Temple's inequality for a well between two plateaus

(a) A particle on the line has H = −d²/dx² + V with V = 60 tanh⁴x − tanh³x (ħ²/2m = 1). E₀ is its lowest energy. Enclose E₀ from the mean and variance of H in simple states, with a proved bound on the next level.
(b) As in (a), with V = 60 tanh⁴x − 4 tanh³x.

Bounds are rounded outwards (lower ones down, upper ones up), ρ is rounded down, and energy variances are rounded up. Gaps and percentages come from the rounded numbers as printed.

(a) Put t = tanh x ∈ (−1, 1), so that t′ = 1 − t² and V = 60t⁴ − t³, which tends to 61 on the left and 59 on the right.

Let E₁ be the bottom of the rest of the spectrum. The Rosen–Morse potential V₀ = 30t² has levels eₙ = 30 − (5 − n)² while 5 − n > 0, and a continuum from 30. Since
  V − V₀ + 4 = 60t⁴ − t³ − 30t² + 4 = (t + 1/2)²[60(t − 61/120)² + 29/240] + (3/8)(t − 1/2)² ≥ 0
min–max gives E₁ ≥ 14 − 4 = 10.

If E₁ ≥ ρ, then (H − E₀)(H − ρ) ≥ 0, so a state of mean energy η < ρ and variance σ² gives Temple's bounds η − σ²/(ρ − η) ≤ E₀ ≤ η. Take ρ = 10.

For ψ = φ = sech⁵x, (H − 5)ψ = (60t⁴ − t³ − 30t²)φ. Averaging over the normalized φ², (n + 10)⟨tⁿ⁺¹⟩ = n⟨tⁿ⁻¹⟩, so ⟨t²⟩ = 1/11, ⟨t³⟩ = 0, ⟨t⁴⟩ = 3/143, ⟨t⁵⟩ = 0, ⟨t⁶⟩ = 1/143, ⟨t⁷⟩ = 0 and ⟨t⁸⟩ = 7/2431. Then
  (ψ, (H − 5)ψ) = ⟨60t⁴ − t³ − 30t²⟩ = 180/143 − 30/11 = −210/143
  ‖(H − 5)ψ‖² = ⟨3600t⁸ − 120t⁷ − 3599t⁶ + 60t⁵ + 900t⁴⟩ = 25200/2431 − 3599/143 + 2700/143 = 9917/2431
so η = 5 − 210/143 = 505/143 and σ² = 9917/2431 − (210/143)² < 1.93. Thus E₀ ≥ 505/143 − 1.93/(10 − 505/143) > 3.233.

So 3.233 ≤ E₀ ≤ 3.532, a gap of 8.6% of the zero-point energy. Numerically (uncertified) E₀ ≈ 3.4713. On the same scale the lower bound misses it by 6.9%, and the upper by 1.7%. By Eckart's inequality this state has a squared overlap of at least (ρ − η)/(ρ − E₀) ≥ (925/143)/(10 − 3.233) ≥ 0.955 with the true one.

(b) Put t = tanh x ∈ (−1, 1), so that t′ = 1 − t² and V = 60t⁴ − 4t³, which tends to 64 on the left and 56 on the right.

The Rosen–Morse potential V₀ = 30t² − 5t/3 has levels eₙ = 30 − (5 − n)² − (25/36)/(5 − n)² while 5 − n > √30/6, and a continuum from 85/3. Since
  V − V₀ + 13/3 = 60t⁴ − 4t³ − 30t² + 5t/3 + 13/3 = (t + 1/2)²[60(t − 8/15)² + 7/45] + (16/9)(t + 1/8)² ≥ 0
min–max gives E₁ ≥ 8039/576 − 13/3 = 5543/576.

Take ρ = 19/2.

For ψ = φ = (sech x)^(9/2), (H − 9/2)ψ = (60t⁴ − 4t³ − 99t²/4)φ. Averaging over the normalized φ², (n + 9)⟨tⁿ⁺¹⟩ = n⟨tⁿ⁻¹⟩, so ⟨t²⟩ = 1/10, ⟨t³⟩ = 0, ⟨t⁴⟩ = 1/40, ⟨t⁵⟩ = 0, ⟨t⁶⟩ = 1/112, ⟨t⁷⟩ = 0 and ⟨t⁸⟩ = 1/256. Then
  (ψ, (H − 9/2)ψ) = ⟨60t⁴ − 4t³ − 99t²/4⟩ = 3/2 − 99/40 = −39/40
  ‖(H − 9/2)ψ‖² = ⟨3600t⁸ − 480t⁷ − 2954t⁶ + 198t⁵ + 9801t⁴/16⟩ = 225/16 − 211/8 + 9801/640 = 1921/640
so η = 9/2 − 39/40 = 141/40 and σ² = 1921/640 − (39/40)² = 6563/3200. Thus E₀ ≥ 141/40 − (6563/3200)/(19/2 − 141/40) = 12167/3824 > 3.18.

So 3.18 ≤ E₀ ≤ 3.53, a gap of 10% of the zero-point energy (3.46). Numerically (uncertified) E₀ ≈ 3.460. On the same scale the lower bound misses it by 8.1%, and the upper by 2.0%. By Eckart's inequality this state has a squared overlap of at least (ρ − η)/(ρ − E₀) ≥ (239/40)/(19/2 − 3.18) ≥ 0.945 with the true one.